Chiral XY chain with a biquadratic coupling in the potential 0.6(1 − cos x) + 0.2(1 − cos 3x)

An infinite classical chain has planar spins at angles xᵢ, and H = Σ [W(xᵢ₊₁ − xᵢ) + V(xᵢ)], with W(d) = 1 − cos(d − a) + 0.2(1 − cos 2d) and V(x) = 0.6(1 − cos x) + 0.2(1 − cos 3x). Bound the least energy per site, E₀, over all configurations and mean twists, for a = 50°, 55°, 80°, 125°, 150° and 165°.

Bounds are rounded outwards (lower ones down, upper ones up). Gaps come from the printed bounds.

Give the link from x to y the energy W(y − x) + (V(x) + V(y))/2 + u(y) − u(x). For any bounded u the last two terms telescope, so the cheapest link bounds E₀ from below. The symmetry (x, y) → (−y, −x) allows an odd u, so take u = Σ bₘ sin mx, with m = 1 to n. A linear program chooses the bₘ, and interval arithmetic on a refined grid, with a bound on the curvature between its points, proves each minimum. By periodicity only |y − x − a| ≤ π matters.

For a = 50°, the trial state, from a search of periodic ones, has every x = 0°. It gives E₀ ≤ 0.35722, while states with mean steps of 51.4° and 60° lie 112% and 132% higher (such comparisons use unrounded energies, and omit rivals with periods over 7 sites, which can lie closer or slightly lower). With u = 0 a cheapest link runs from about −11° to 11°, and changes sin x by 0.38, which a chain cannot do on average. Percentages are relative to the upper bound.

n | bₘ | lower bound | gap
0 | – | 0.216 | 40%
1 | 0.77 | 0.35720 | 0.0056%

For a = 55°, the trial state has every x = 0°. It gives E₀ ≤ 0.42643, while states with mean steps of 51.4° and 60° lie 80% and 94% higher. With u = 0 a cheapest link runs from about −12° to 12°, and changes sin x by 0.42.

n | bₘ | lower bound | gap
0 | – | 0.260 | 39%
1 | 0.777 | 0.42597 | 0.11%

For a = 80°, the trial state has every x = 0°. It gives E₀ ≤ 0.82636, while states with mean steps of 51.4° and 60° lie 6.1% and 7.3% higher. With u = 0 a cheapest link runs from about −18° to 18°, and changes sin x by 0.62.

n | bₘ | lower bound | gap
0 | – | 0.530 | 36%
1 | 0.4 | 0.721 | 13%
2 | 0.482, 0.182 | 0.82000 | 0.77%
3 | 0.480, 0.135, 0.072 | 0.82623 | 0.016%

For a = 125°, the trial state takes x = 0°, 111.7°, 248.3° and repeats 360° further on, a mean step of 120°. It gives E₀ ≤ 0.87814, while states with mean steps of 144° and 154.3° lie 4.9% and 8.2% higher. With u = 0 a cheapest link runs from about −120° to 13°, and changes sin x by 1.1.

n | bₘ | lower bound | gap
0 | – | 0.703 | 20%
1 | 0.1 | 0.8065 | 8.2%
2 | 0.090, −0.023 | 0.8103 | 7.7%
3 | 0.1138, −0.0353, 0.0997 | 0.87160 | 0.74%
5 | not listed | 0.87799 | 0.017%

For a = 150°, the trial state takes x = 0°, 147.7°, 328.2°, 476°, 639.4°, 800.6°, 964°, 1111.8°, 1292.3° and repeats 1440° further on, a mean step of 160°. It gives E₀ ≤ 0.82530, while states with mean steps of 154.3° and 180° lie 0.72% and 5.6% higher. With u = 0 a cheapest link runs from about −129° to 20°, and changes sin x by 1.1.

n | bₘ | lower bound | gap
0 | – | 0.674 | 18%
1 | 0.06 | 0.7382 | 11%
2 | 0.051, −0.033 | 0.7419 | 10%
3 | 0.051, −0.054, 0.040 | 0.7965 | 3.5%
5 | not listed | 0.8102 | 1.8%
8 | not listed | 0.82202 | 0.40%

For a = 165°, the trial state takes x = −28.1°, 137.3° and repeats 360° further on, a mean step of 180°. It gives E₀ ≤ 0.77489, while states with mean steps of 154.3° and 144° lie 9.2% and 21% higher. With u = 0 a cheapest link runs from about −133° to 24°, and changes sin x by 1.1.

n | bₘ | lower bound | gap
0 | – | 0.6926 | 11%
1 | 0.04 | 0.7356 | 5.1%
2 | 0.031, −0.045 | 0.7388 | 4.7%
3 | 0.0298, −0.0600, 0.0126 | 0.7593 | 2.0%
5 | not listed | 0.76878 | 0.79%
8 | not listed | 0.77478 | 0.014%

The lower bounds took 6 s.